Two coupled potential curves

(a) A particle on the line with two internal states has H = −d²/dx² + [[V₁, C], [C, V₂]] (ħ²/2m = 1), with V₁ = x² + 2x, V₂ = 4x² − 6x + 1 and C = 2. Enclose its lowest energy E₀.
(b) As in (a), with C = 3.

Bounds are rounded outwards (lower ones down, upper ones up). Gaps and percentages come from the rounded numbers as printed.

(a) Each channel obeys −d²/dx² ≥ W′ − W² with a W of its own. So with Uᵢ = Vᵢ + Wᵢ′ − Wᵢ², H ≥ E if U₁ > E and (U₁ − E)(U₂ − E) ≥ C² everywhere.

The uncoupled oscillators' W₁ = x + 1 and W₂ = 2x − 3/2 give the constants 0 and 3/4, so E₀ ≥ 3/8 − √((3/8)² + 4) = 3/8 − √265/8 > −1.660.

Take W₁ = 3x/4 + 3/8 and W₂ = 7x/4 − 1, and E = −13/12. Then
  U₁ − E = 7x²/16 + 23x/16 + 325/192 = (7/16)(x + 23/14)² + 43/84
  U₂ − E = 15x²/16 − 5x/2 + 17/6
  (U₁ − E)(U₂ − E) − C² = 105x⁴/256 + 65x³/256 − 2357x²/3072 − 61x/384 + 917/1152 = (x + 7/6)²[(105/256)(x − 6/7)² + 149/14336] + (145/43008)(x + 21/2)²
so E₀ ≥ −13/12 > −1.084.

Upper bound. Put exp(−a(x − bᵢ)²/2) in channel i, with overlap exp(−a(b₁ − b₂)²/4). For a = 1, b₁ = −1/2 and b₂ = 1/2, the channels' energies are 1/2 + 1/2 − 3/4 = 1/4 and 1/2 + 2 − 1 = 3/2, and their coupling is 2e^(−1/4). So E₀ ≤ 7/8 − √((5/8)² + 4e^(−1/2)) < −0.803.

So −1.084 ≤ E₀ ≤ −0.803, a gap of 21% of the height above the lower adiabatic curve's minimum (1.33). Numerically (uncertified) E₀ ≈ −0.8981. On the same scale the lower bounds −1.660 and −1.084 miss it by 57% and 14%, and the upper by 7.2%.

(b) The uncoupled oscillators' W₁ = x + 1 and W₂ = 2x − 3/2 give the constants 0 and 3/4, so E₀ ≥ 3/8 − √((3/8)² + 9) = 3/8 − 3√65/8 > −2.649.

Take W₁ = 2x/3 + 1/6 and W₂ = 7x/4 − 11/12, and E = −37/20. Then
  U₁ − E = 5x²/9 + 16x/9 + 112/45 = (5/9)(x + 8/5)² + 16/15
  U₂ − E = 15x²/16 − 67x/24 + 2707/720
  (U₁ − E)(U₂ − E) − C² = 25x⁴/48 + 25x³/216 − 701x²/1296 − 107x/405 + 724/2025 = (25/48)(x² + x/9 − 2/3)² + (143/972)(x − 909/1430)² + 61717/926640
so E₀ ≥ −37/20 = −1.85.

For a = 3/2, b₁ = 0 and b₂ = 1/2, the channels' energies are 3/4 + 1/3 = 13/12 and 3/4 + 4/3 − 1 = 13/12, and their coupling is 3e^(−3/32). So E₀ ≤ 13/12 − √(9e^(−3/16)) < −1.648.

So −1.850 ≤ E₀ ≤ −1.648, a gap of 15% of the height above the lower adiabatic curve's minimum (1.36). Numerically (uncertified) E₀ ≈ −1.7356. On the same scale the lower bounds −2.649 and −1.850 miss it by 67% and 8.4%, and the upper by 6.4%.